Casimir bounds for Mn₁₂ as a 12-site fragment of the square lattice

Sites 1, 2, 3, 4, 6, 7, 8, 9, 11, 12 are Mn³⁺ (s = 2); sites 5, 10 are Mn⁴⁺ (s = 3/2). H = Σ J Sᵢ·Sⱼ over 14 bonds (model values, cm⁻¹):
J = 20 on 5–6, 9–10
J = 12 on 1–2, 1–3, 2–4, 3–4, 3–7, 4–8, 6–7, 7–8, 7–11, 8–9, 8–12, 11–12
Bound E₀, the lowest of its 1.6×10⁸ energies, by splitting H into solvable pieces.

Bounds, including those in the coupled state's steps, are rounded outwards (lower ones down, upper ones up). Gaps, the slack and its shares come from the printed numbers.

If H is a sum of pieces, E₀ is at least the sum of their lowest eigenvalues. S(A) sums the spins on the sites A, so S(A)² = Σ s(s+1) + 2Σ Sᵢ·Sⱼ. Two such spins of sizes a and b, coupled to c (written a ⊗ b → c), have S(A)·S(B) = [c(c+1) − a(a+1) − b(b+1)]/2. Images are under (1 2)(3 4)(5 10)(6 9)(7 8)(11 12).

Minimizing each bond, E₀ ≥ −12×12×2×(2 + 1) − 2×20×(3/2)×(2 + 1) = −1044. That would need S₇·S(3,6,8,11) = −4×6 = −24, below its minimum −18.

A star is a site with some of its neighbours. A linear program shares the couplings among stars:
  6 S₇·S(3,6,8,11) ≥ −6×2×(8 + 1) = −108; likewise S₈·S(4,7,9,12)
  6 S₃·S(1,4,7) ≥ −6×2×(6 + 1) = −84; likewise S₄·S(2,3,8)
  6 S₁·S(2,3) ≥ −6×2×(4 + 1) = −60; likewise S₂·S(1,4)
  6 S₆·S(5,7) ≥ −6×2×(7/2 + 1) = −54; likewise S₉·S(8,10)
  6 S₁₁·S(7,12) ≥ −6×2×(4 + 1) = −60; likewise S₁₂·S(8,11)
  14 S₅·S₆ ≥ −14×(3/2)×(2 + 1) = −63; likewise S₉·S₁₀
Pairs in several pieces get their full J: 2×6 = 12 on 1–2, 1–3, 3–4, 3–7, 6–7, 7–8, 7–11, 11–12; 14 + 6 = 20 on 5–6 (and pairs equivalent by symmetry). So E₀ ≥ −2×108 − 2×84 − 2×60 − 2×54 − 2×60 − 2×63 = −858. Bicliques such as S(1,4)·S(2,3) gain nothing.

Any state's mean energy bounds E₀ from above. A collinear state with 2, 3, 6, 8, 10, 11 down satisfies every bond and gives −2×60 − 12×48 = −696. In a coupled state Sᵢ acts as gᵢS(A) (projection theorem), with g = 1 at first. Joining A to B adds the energy K times the product S(A)·S(B), where K = Σ J gᵢgⱼ over the bonds between them:
  Align S(2,3,11) to 6: g = 1/3.
  Align S(4,7,12) to 6: g = 1/3.
  S₅ with S₆, 3/2 ⊗ 2 → 1/2: product (0.75 − 3.75 − 6)/2 = −4.5, K = 20, energy −90; g scales by (3.75 − 4.5)/0.75 = −1 and 2.
  S₉ with S₁₀, 2 ⊗ 3/2 → 1/2: product (0.75 − 6 − 3.75)/2 = −4.5, K = 20, energy −90; g scales by (6 − 4.5)/0.75 = 2 and −1.
  S(2,3,11) with S(5,6), 6 ⊗ 1/2 → 13/2: product (48.75 − 42 − 0.75)/2 = 3, K = 0, energy 0; g scales by (42 + 3)/48.75 = 12/13 and 1/13.
  S₁ with S(2,3,5,6,11), 2 ⊗ 13/2 → 9/2: product (24.75 − 6 − 48.75)/2 = −15, K = 2×12×(4/13) = 96/13, energy −1440/13; g scales by (6 − 15)/24.75 = −4/11 and 15/11.
  S(1,2,3,5,6,11) with S₈, 9/2 ⊗ 2 → 13/2: product (48.75 − 24.75 − 6)/2 = 9, K = 0, energy 0; g scales by (24.75 + 9)/48.75 = 9/13 and 4/13.
  S(4,7,12) with S(9,10), 6 ⊗ 1/2 → 13/2: product (48.75 − 42 − 0.75)/2 = 3, K = 0, energy 0; g scales by (42 + 3)/48.75 = 12/13 and 1/13.
  S(1,2,3,5,6,8,11) with S(4,7,9,10,12), 13/2 ⊗ 13/2 → 0: product (0 − 48.75 − 48.75)/2 = −48.75, K = 5×12×(540/1859)×(4/13) + 12×(270/1859)×(4/13) + 3×12×(4/13)×(4/13) + 12×(2/13)×(4/13) > 9.87528, energy < −481.419.
So E₀ ≤ −2×90 − 1440/13 − 481.419 < −772.18, with S = 0.

method | certified E₀ | relative gap to −817.78
14 bonds | ≥ −1044.00 | 28%
+ 36 stars | ≥ −858.00 | 4.9%
+ 3 bicliques | ≥ −858.00 | 4.9%
+ mixtures of S(A)², S(B)², S(A)·S(B) on pairs, ≤ 6 connected sites, stars or bicliques (0.4 s) | ≥ −858.00 | 4.9%
SDP, ⟨O†O⟩ ≥ 0 for O linear in the spins (36 moments, <0.1 s) | ≥ −1053.74 | 29%
SDP, O quadratic (1167 moments, 1 s) | ≥ −820.28 | 0.31%
collinear | ≤ −696.00 | 15%
coupled | ≤ −772.18 | 5.6%
matrix-product state (80 multiplets kept, S = 0, 1 s) | ≤ −817.78 | 0

Uncertified ⟨Sᵢ·Sⱼ⟩, averaged over images, in the matrix-product state (coupled state in brackets): −5.02 (−4.62) on 1–2, −4.70 (−4.49) on 1–3, −4.57 (−4.36) on 3–4, −4.24 (−4.49) on 3–7, −4.28 (−4.50) on 5–6, −4.08 (−2.24) on 6–7, −4.23 (−4.62) on 7–8, −4.49 (−4.49) on 7–11, −5.06 (−4.36) on 11–12. The last split's slack, −817.78 + 858 = 40.22, divides among its pieces by how far their means in that state (from unrounded correlations) exceed their minima:
piece | mean | minimum | share with images
6 S₇·S(3,6,8,11) | −102.2 | −108 | 29%
6 S₆·S(5,7) | −50.15 | −54 | 19%
14 S₅·S₆ | −59.9 | −63 | 15%
6 S₃·S(1,4,7) | −81.0 | −84 | 15%
6 S₁₁·S(7,12) | −57.3 | −60 | 13%
6 S₁·S(2,3) | −58.3 | −60 | 8%
Rounding makes the shares total 99%.